A strict-correlation bound on the ground state of seven electrons hopping on 8 sites of a face-centred cubic lattice

A finite lattice model has seven spin-½ electrons, at most two per site. With coordinates in units of 1/√2, the sites are A (1,0,0), B (0,1,0), C (0,0,1), D (1,1,1), E (0,2,1), F (2,2,1), G (1,0,2), H (2,1,2). The Coulomb pair energy 100/r is rounded to w = 100, 71, 58, 50 at squared distances r² = 1, 2, 3, 4. A pair on one site has w = 150. An attraction −w to each of C and E (−150 on the site itself) gives the rounded site energies v = A −158, B −200, C −221, D −200, E −221, F −121, G −158, H −116. With n_i counting the particles on site i, the Hamiltonian is Ĥ = T + Σ v_i n_i + W, where W is the total repulsion and T hops with amplitude −t = −10 along the bonds AB, AC, AD, BC, BD, BE, CD, CG, DE, DF, DG, DH, FH, GH. E₀ is its lowest eigenvalue.

Bounds are rounded outwards (lower ones down, upper ones up). Gaps come from the printed numbers.

The pair energies are
    A   B   C   D   E   F   G   H
A 150 100 100 100  58  58  71  58
B     150 100 100 100  58  58  50
C         150 100  71  50 100  58
D             150 100 100 100 100
E                 150  71  58  58
F                     150  58 100
G                         150 100
H                             150

Upper bounds. Without hopping, the best configuration (list of occupied sites) is ACCEEFH, with repulsion 1590 and site energy −1279, so E₀ ≤ 311. A trial vector from diagonalizing 3920 states of least |S_z| gives E₀ ≤ 264.63, with ⟨n⟩ = A 0.94, B 0.32, C 1.33, D 0.06, E 1.89, F 1.00, G 0.68, H 0.77 (rounding makes them total 6.99). Gaps are relative to the 46.37 that hopping gains.

Lower bounds. For any potential u, Ĥ = (T + Σ (v_i + u_i) n_i) + (W − Σ u_i n_i). The first part describes free fermions, and is at least the sum of its lowest filled levels, which are rounded down here. The second is classical, and is at least its minimum over the 1016 configurations.
1. Take u = 0. The filled levels sum to −2·240.68 − 2·222.22 − 2·197.09 − 192.76 = −1512.74. The classical minimum is 1535, at ABCEFGH (tied with ACEEFGH). So E₀ ≥ 22.26 (gap 523%).
2. Take u = −v, which leaves bare hopping. The filled levels sum to −2·39.38 − 2·15.27 − 2·5.91 + 0.00 = −121.12. The classical minimum is 1590 − 1279 = 311, at ACCEEFH. So E₀ ≥ 189.88 (gap 161%).
3. Take the mean field of the trial occupations, Σ_{j≠i} w_ij ⟨n_j⟩ + 75⟨n_i⟩, rounded and shifted: u = (31, 111, 58, 227, 13, 0, 49, 18). The filled levels sum to −2·209.42 − 2·170.16 − 2·126.83 − 126.44 = −1139.26. The classical minimum is 1914 − 774 = 1140, at BBDDFGG. So E₀ ≥ 0.74 (gap 569%).
4. Maximize over u, which is Kohn–Sham theory with the strictly correlated functional, and round: u = (32, 87, 91, 171, 87, 0, 36, 3). The filled levels sum to −2·152.40 − 2·136.51 − 2·132.44 − 123.89 = −966.59. The classical minimum is 1619 − 420 = 1199, at ABCEEFG (tied with ABCEFGH, ACCEEFH, ACDEEFG and ACEEFGH). So E₀ ≥ 232.41 (gap 69%).

Before u is rounded, mixtures of the free ground states and of the classical minima share one density, A 1.00, B 0.45, C 1.06, D 0.09, E 1.79, F 1.00, G 0.94, H 0.67 (uncertified). The determinant of the filled levels is itself a trial state, with energy at most 290.5. The gap of 32.22 has two sources: the trial vector lies 14.54 above step 4's sum of levels and 17.68 above its classical minimum. Eight of the vector's likeliest configurations are
configuration | repulsion W | Σu | W − Σu above its minimum | probability
ACCEEFH | 1590 | 391 | 0 | 0.219
ACEEFGH | 1535 | 336 | 0 | 0.193
ACCEEFG | 1645 | 424 | 22 | 0.055
ABCEEFH | 1598 | 387 | 12 | 0.039
ABCEEFG | 1619 | 420 | 0 | 0.039
ABCEFGH | 1535 | 336 | 0 | 0.037
BCEEFGH | 1598 | 391 | 8 | 0.032
ACEEFGG | 1598 | 369 | 30 | 0.030

Changing the hopping, with u optimized anew and each gap relative to that hopping's gain:
t | E₀ ≥, with u = 0 | E₀ ≥, best u | E₀ ≤ | gap
2 | 48.1 | 301.56 | 308.55 | 285%
5 | 40.8 | 278.69 | 297.15 | 133%
10 | 22.2 | 232.41 | 264.63 | 69%
20 | −41.6 | 127.65 | 173.34 | 33%
50 | −342.2 | −217.10 | −156.20 | 13%
200 | −2123.2 | −2017.34 | −1941.24 | 3.4%